Closed-walk bounds for the Γ-matrix Kitaev model on the stacked kagome lattice, K = (1, 1)

Eight-level systems, each with seven anticommuting Hermitian matrices Γ that square to 1, sit on the infinite stacked kagome lattice (identical layers directly above each other). Its 3D cell has three sites (A1 to A3), and A2(0,1,0) is A2 shifted by (0,1,0) cells. Each cell's nine bonds form two symmetry classes:
class 1, K₁ = 1: A1–A2, A1–A2(0,1,0), A1–A3, A1–A3(−1,1,0), A2–A3, A2–A3(−1,0,0) (in a layer, making sheets)
class 2, K₂ = 1: A1–A1(0,0,1), A2–A2(0,0,1), A3–A3(0,0,1) (between layers, making chains)
A site uses a different Γ for each of its bonds in H = Σ K ΓᵢΓⱼ. Bound the ground-state energy per site, e, without assuming a flux sector.

Bounds are rounded outwards (lower ones down, upper ones up), and any percentage after “over” down. Gaps come from the printed bounds.

Kitaev's mapping turns H into free Majorana fermions with conserved bond signs uᵢⱼ = −uⱼᵢ = ±1. For the best signs, e = −⟨|ε|⟩/2, averaged over the eigenvalues ε of Mᵢⱼ = iKuᵢⱼ. Row sums show |ε| ≤ 6. The moments μₙ = ⟨εⁿ⟩ count closed walks, and odd loops cancel against their reverses. Let w₁, w₂, w₃, w₄, w₅, w₆ be the mean product of iu around these loops, from −1 (π flux) to 1:
w₁: A1–A2–A2(0,0,1)–A1(0,0,1), six squares a cell
w₂: A1–A2–A2(0,0,1)–A2(0,0,2)–A1(0,0,2)–A1(0,0,1), six hexagons a cell
w₃: A1–A2–A2(0,0,1)–A1(0,0,1)–A2(0,1,1)–A2(0,1,0), six hexagons a cell
w₄: A1–A3–A3(0,0,1)–A1(0,0,1)–A2(0,1,1)–A2(0,1,0), six hexagons a cell
w₅: A1–A2–A2(0,0,1)–A1(0,0,1)–A3(0,0,1)–A3, six hexagons a cell
w₆: A1–A3–A2(1,0,0)–A1(1,0,0)–A3(0,1,0)–A2(0,1,0), one hexagon a cell
With ΣK² = 6 at A1,
  μ₂ = 6
  μ₄ = 66 + 16w₁
  μ₆ = 872 + 480w₁ + 24w₂ + 24w₃ + 24w₄ + 24w₅ + 4w₆
  μ₈ = 12642 + 11136w₁ + 992w₂ + 992w₃ + 992w₄ + 928w₅ + 160w₆ + 1648v
where −1 ≤ v ≤ 1 averages the 273 further loops a cell that 8 steps can trace.

Cauchy–Schwarz gives e ≥ −√μ₂/2 ≥ −1.2248. An even polynomial that touches t = |ε| from above at 2 and 3 uses more:
  1116 + 583t² − 32t⁴ + t⁶ − 1500t = (t − 2)²(t − 3)²(31 + 10t + t²) ≥ 0.
Averaging gives 1500⟨|ε|⟩ ≤ 3374 − 32w₁ + 24w₂ + 24w₃ + 24w₄ + 24w₅ + 4w₆, which is at most 3506, at w₁ = −1, w₂ = 1, w₃ = 1, w₄ = 1, w₅ = 1 and w₆ = 1. So e ≥ −1753/1500 > −1.1687.

For a trial sector, take u = 1 along each bond as listed, but −1 on A1–A2(0,1,0), A2–A2(0,0,1), A1(0,0,1)–A3(0,0,1), A1(0,0,1)–A3(−1,1,1), A2(0,0,1)–A2(0,0,2), A2(0,1,0)–A3(−1,1,0), A1(0,1,1)–A2(0,1,1), A1(0,1,1)–A3(0,1,1), A1(0,1,1)–A3(−1,2,1) and A2(0,1,1)–A3(0,1,1), repeated by (1,0,0), (1,−2,1) and (0,0,2). Then w₁ = −1, w₂ = 1, w₃ = 1, w₄ = 1, w₅ = 1 and w₆ = 1, and this sector has μ₄ = 50 and μ₆ = 492. Hölder's inequality gives e ≤ −√(μ₂³/μ₄)/2 ≤ −1.0392, and polynomials under |ε| of degree 8 and 32 give −1.1255 and −1.1522. An uncertified band sum is −1.1533.

Any even polynomial above |ε| on [0, 6] bounds e from below once every loop is given its worst flux. A linear program picks one of each degree, and Sturm's theorem checks it. The last two columns describe the uncertified optimum, and like the gap they use the loop relations.
degree | loop types | e ≥ | with loop relations | relative gap to −1.1522 | touches at t | w₁, w₂, w₃, w₄
2 | 0 | −1.2248 | −1.2248 | 6.3% | 2.4 | –
4 | 1 | −1.2041 | −1.2041 | 4.5% | 2.4, 6.0 | −1
6 | 6 | −1.1664 | −1.1664 | 1.2% | 1.7, 3.3 | −1, 1, 1, 1
8 | 31 | −1.1664 | −1.1652 | 1.1% | 1.7, 3.2, 6.0 | −1, 1, 1, 1
10 | 232 | −1.1664 | −1.1614 | 0.80% | 1.5, 2.8, 3.6 | −0.99, 1, 1, 1
The 5553 loop relations at degree 10 are among the linear inequalities that follow when two loops' signs fix that of a third.

The best lower bound is the table's entry for degree 10 with loop relations, from a separate polynomial that isn't printed. So −1.1614 ≤ e ≤ −1.1522. At degree 10 with the loop relations, w₁ ≥ −0.77 would force e ≥ −1.1516, so over 88% of those squares have π flux; and w₂ ≤ 0.61 would force e ≥ −1.1520, so over 80% of those hexagons have zero flux; and w₃ ≤ 0.6 would force e ≥ −1.1518, so over 80% of those hexagons have zero flux. Only w₁, w₂ and w₃ were tested in this way.